Moment hierarchy for the spin-1/2 anisotropic XY model on the J₁–J₂ honeycomb lattice, J = (1, 0.5), η = −0.5

Spins 1/2 with Pauli matrices X, Y, Z sit on the infinite J₁–J₂ honeycomb lattice. Its 2D cell has two sites (A1, A2), and A2(−1,0) is A2 shifted by (−1,0) cells. Each cell's nine bonds form two symmetry classes:
class 1, J₁ = 1: A1–A2, A1–A2(−1,0), A1–A2(0,−1) (first neighbours, making a connected net)
class 2, J₂ = 0.5: A1–A1(1,0), A1–A1(0,1), A1–A1(1,−1), A2–A2(1,0), A2–A2(0,1), A2–A2(1,−1) (second neighbours, making separate nets)
H = Σ J (XᵢXⱼ + η YᵢYⱼ) counts each bond once, with η = −0.5. Bound the ground-state energy per site, e.

Bounds and proved ranges are rounded outwards (lower ends down, upper ends up). Gaps and percentages come from the printed numbers.

Let x₁, x₂ be the means of ⟨XX⟩ over each class and y₁, y₂ those of ⟨YY⟩ over each class. Then e = 1.5 x₁ + 1.5 x₂ − 0.75 y₁ − 0.75 y₂. One bond splits into blocks with ZZ = −1 and 1, with levels −0.5, 0.5, −1.5, 1.5 in class 1; −0.25, 0.25, −0.75, 0.75 in class 2. Term by term, e ≥ −(3/2) × 1.5 − 3 × 0.75 = −4.5000.

Any state bounds e from above. These repeat a unit along the given cell vectors, perhaps with commuting or disjoint gates on top, so that interval arithmetic can evaluate them on the infinite lattice.
optimized unit | repeated by | e ≤
two unentangled spins | (1,0) (0,1) | −1.5 + 10⁻⁶
two spins with 9 commuting gates exp(−iθSᶻSᶻ), one a bond, in local axes | (1,0) (0,1) | −1.6508
one 16-site cluster | (3,−2) (1,2) | −1.6244
one 14-site cluster joined by two 4-site and one 3-site gate | (2,−3) (1,2) | −1.6524

The matrix ⟨P†Q⟩ over any list of operators is positive semidefinite in every state. A ground state averaged over symmetries keeps its energy, so entries can be equated under translations and 12 point operations, and many vanish or coincide by spin symmetries and time reversal. Optimizing over the remaining entries, or moments, is a semidefinite program, whose dual certificate is verified in interval arithmetic. The list is centred on A1, with 1 included, and reach is the sum of an operator's sites' distances from the centre, in bonds. For example, with A1, A2, A1(1,0), A2(−1,0) as sites 0 to 3, the matrix's real part includes
P \ Q | X₀ | X₁ | X₂ | iZ₀Y₂ | iZ₀Y₃
X₀ | 1 | x₁ | x₂ | y₂ | y₁
X₁ | x₁ | 1 | x₁ | 0 | 0
X₂ | x₂ | x₁ | 1 | −⟨Z₀Z₂⟩ | 0
iZ₀Y₂ | y₂ | 0 | −⟨Z₀Z₂⟩ | 1 | ⟨Y₂Y₃⟩
iZ₀Y₃ | y₁ | 0 | 0 | ⟨Y₂Y₃⟩ | 1

rung | operators added (how many) | moments | e ≥ | relative gap to −1.6524 | uncertified x₁, x₂, y₁, y₂ | seconds
1 | X, Y, Z to reach 1 (30); H's own bond strings to reach 1 (18) | 18 | −1.8760 | 14% | −0.21, −0.19, 0.86, 0.85 | <0.1
2 | X, Y, Z to reach 5 (498); H's own bond strings to reach 4 (204) | 835 | −1.8760 | 14% | −0.21, −0.19, 0.86, 0.85 | 2
3 | other Pauli strings on bonds to reach 2 (168) | 1341 | −1.6899 | 2.3% | −0.17, −0.07, 0.91, 0.87 | 3
4 | X, Y, Z to reach 6 (705); H's own bond strings to reach 5 (354); other Pauli strings on bonds to reach 4 (714) | 3877 | −1.6893 | 2.2% | −0.16, −0.07, 0.91, 0.87 | 38

Starting from rung 3's −1.6899, each group of operators is either dropped or extended by one shell, and the extensions' gains were used to choose rung 4:
operators | e ≥ if dropped | next reach (how many) | moments | e ≥ if extended
X, Y, Z | −1.7626 | 6 (705) | 1449 | −1.6895
H's own bond strings | −1.6899 | 5 (354) | 1943 | −1.6899
other Pauli strings on bonds | −1.8760 | 3 (462) | 2287 | −1.6896
Dropping other Pauli strings on bonds costs most, 0.1861 or 496% of that rung's gap.

Rung 4 raises the −4.5000 found by hand to −1.6893, with a separate certificate that isn't printed. So −1.6893 ≤ e ≤ −1.6524, which is 0.1524 to 0.1893 below the unentangled state's −1.5. Diagonalizing 16 sites with periods (3,−2) (1,2) gives an uncertified −1.6643. Minimizing and maximizing a mean under rung 3 and e ≤ −1.6524 bounds it too.
symmetry-averaged mean | rung 4, uncertified | best trial state | proved range
x₁ | −0.165 | −0.141 | −0.259 to −0.073
x₂ | −0.070 | −0.040 | −0.142 to 0.004
y₁ | 0.908 | 0.932 | not run
y₂ | 0.875 | 0.911 | 0.729 to 0.963
XX on A1–A2(1,−1) (2 steps) | 0.083 | not run | −0.057 to 0.220
XX on A1–A2(1,0) (2 steps) | 0.029 | not run | −0.062 to 0.116
XX on A1–A2(2,−1) (3 steps) | −0.018 | not run | −0.108 to 0.078
XX on A1–A2(1,1) (3 steps) | −0.011 | not run | not run
XX on A1–A2(−2,−2) (4 steps) | 0.004 | not run | not run

At other values of η, rung 3 and a state with commuting gates, its repeating unit and angles chosen afresh for each row, give these bounds, beside the rung's uncertified means:
η | e ≥ | e ≤ | relative gap | x₁ | x₂ | y₁ | y₂ | XX on A1–A2(1,−1)
−1.1 | −3.3952 | −3.3824 | 0.38% | −0.08 | −0.04 | 0.98 | 0.97 | 0.02
−0.9 | −2.8138 | −2.7970 | 0.60% | −0.10 | −0.04 | 0.97 | 0.96 | 0.03
−0.7 | −2.2419 | −2.2181 | 1.1% | −0.12 | −0.05 | 0.95 | 0.93 | 0.05
−0.3 | −1.1963 | −1.0442 | 15% | −0.25 | −0.13 | 0.74 | 0.67 | 0.20
−0.1 | −1.0075 | −1.0043 | 0.32% | −0.33 | −0.33 | 0.08 | 0.03 | 0.50
0.3 | −1.0483 | −1.0291 | 1.9% | −0.34 | −0.30 | −0.15 | −0.05 | 0.49